Is there a gap in a chain of 3 species with biased exchange?

Each site of an infinite chain has the states |0⟩, |1⟩, |2⟩, and H = Σhᵢ, where hᵢ acts on 2 consecutive sites as P₁ + P₂ + P₃ + (1/2)P₄, with orthogonal projectors on
P₁: 2|01⟩ − 3|10⟩
P₂: |02⟩ − 2|20⟩
P₃: |12⟩ − 3|21⟩
P₄: the span of |11⟩, |22⟩
Bound Δ, the infimum of the positive spectrum over all finite defects and domain walls between zero-energy states.

All bounds are rounded outwards (lower ones down, upper ones up). The percentage after “at least” comes from the printed bounds, and is rounded down.

The moves conserve the counts N(1) and N(2). Up to period 3, the repeating pattern on which no term acts is 0.

Upper bounds. H maps a finite defect in such patterns only to other shapes and positions of it, and any positive level among these is at least Δ (z is the Bloch phase per step, tried at ±1). A search of hundreds of defects for low levels gave these examples:
- …000 2 000… only hops, in steps of 1. On it 5H = 5 − 2z − 2z⁻¹. At z = 1 this is 1/5.
- …000 1 000… only hops, in steps of 1. On it 13H = 13 − 6z − 6z⁻¹. At z = 1 this is 1/13.

On 3 sites, h₁+h₂ splits the strings on which it acts into connected classes:
001 010 100: [[4,−6,0], [−6,13,−6], [0,−6,9]]/13, eigenvalues 0, 7/13, 19/13
002 020 200: [[1,−2,0], [−2,5,−2], [0,−2,4]]/5, eigenvalues 0, 3/5, 7/5
011 101 110: [[21,−12,0], [−12,26,−12], [0,−12,31]]/26, characteristic polynomial (x − 1)(676x² − 1352x + 363), eigenvalues (26 − √313)/26, 1, (26 + √313)/26
012 021 102 120 201 210: [[53,−39,−60,0,0,0], [−39,143,0,0,−52,0], [−60,0,116,−52,0,0], [0,0,−52,117,0,−39], [0,−52,0,0,144,−60], [0,0,0,−39,−60,207]]/130, characteristic polynomial x(x − 2)(650x² − 1300x + 553)², eigenvalues 0, 0.614 (×2), 1.39 (×2), 2
022 202 220: [[7,−4,0], [−4,10,−4], [0,−4,13]]/10, characteristic polynomial (x − 1)(100x² − 200x + 59), eigenvalues (10 − √41)/10, 1, (10 + √41)/10
111 (and 1 more with this spectrum): 1
112 121 211 (and 1 more with this spectrum): [[6,−3,0], [−3,10,−3], [0,−3,14]]/10, characteristic polynomial (x − 1)(50x² − 100x + 33), eigenvalues (10 − √34)/10, 1, (10 + √34)/10

Lower bounds. Let εₘ be the least nonzero level of m consecutive terms with open ends. Terms more than 1 apart commute, so their products are ≥ 0, and ‖h‖ ≤ 1. Squaring the block and adding its translates, as Knabe did, then gives Δ ≥ (mεₘ − 1)/(m − 1), which no length below makes positive. Gosset and Mozgunov's weights j(m + 1 − j) on the terms give (28/27)(ε₆ − 3/28) at m = 6. A semidefinite program also finds a γ for which H² − γH splits into positive m-term pieces and positive distant products, so Δ ≥ γ.
m | largest matrix | εₘ ≥ | in the class of | Gosset–Mozgunov | unknowns in the program | γ | seconds
2 | 6 | 0.3195 | 011 | none | 5 | 0.0769230 | 0.05
3 | 12 | 0.2351 | 0011 | none | – | not run | 0.01
4 | 30 | 0.1886 | 00011 | none | – | not run | 0.03
5 | 90 | 0.1601 | 000011 | 0.0188 | – | not run | 0.06
6 | 210 | 0.1413 | 0000011 | 0.0354 | – | not run | 0.2

A short certificate, checked exactly, is M = {h₁,h₂} + ΣᵢΣ_P aᵢ(P) g(P) Pᵢ ≥ 0, where h = Σg(P) P:
projector | g | a₁, a₂ | g − Σa
P₁ | 1 | 6/13, 6/13 | 1/13
P₂, P₃ | 1 | 1/2, 11/26 | 1/13
P₄ | 1/2 | 1/7, 51/182 | 1/13
The anticommutators have total weight 1 at distance 1, as in H², and farther terms commute and have products ≥ 0. So the translates of M add up to at most H² − (1/13)H, and Δ ≥ 1/13. On each class of connected states on which a term acts, M is
001 010 100: [[24,−60,36], [−60,150,−90], [36,−90,54]]/169, eigenvalues 0 (×2), 228/169
002 020 200: [[55,−162,104], [−162,493,−338], [104,−338,260]]/650, characteristic polynomial x(32500x² − 40400x + 1407), eigenvalues 0, 0.0359, 1.21
011 101 110: [[2791,−2772,1008], [−2772,4200,−3612], [1008,−3612,5126]]/4732, eigenvalues 0.00168, 0.580, 1.98
012 021 102 120 201 210: eigenvalues 0, 0.0360, 0.0453, 1.15, 1.18, …
022 202 220: eigenvalues 0.0242, 0.578, 1.85
111 (and 1 more with this spectrum): 37/52
112 121 211: [[1945,−2793,819], [−2793,5558,−5187], [819,−5187,13560]]/9100, eigenvalues 0.0125, 0.502, 1.80
122 212 221: [[2640,−3003,819], [−3003,6118,−4977], [819,−4977,12305]]/9100, eigenvalues 0.0601, 0.556, 1.70

The certificate meets the last defect's level, so Δ = 1/13 exactly. The level ε₆ exceeds Δ by at least 83%.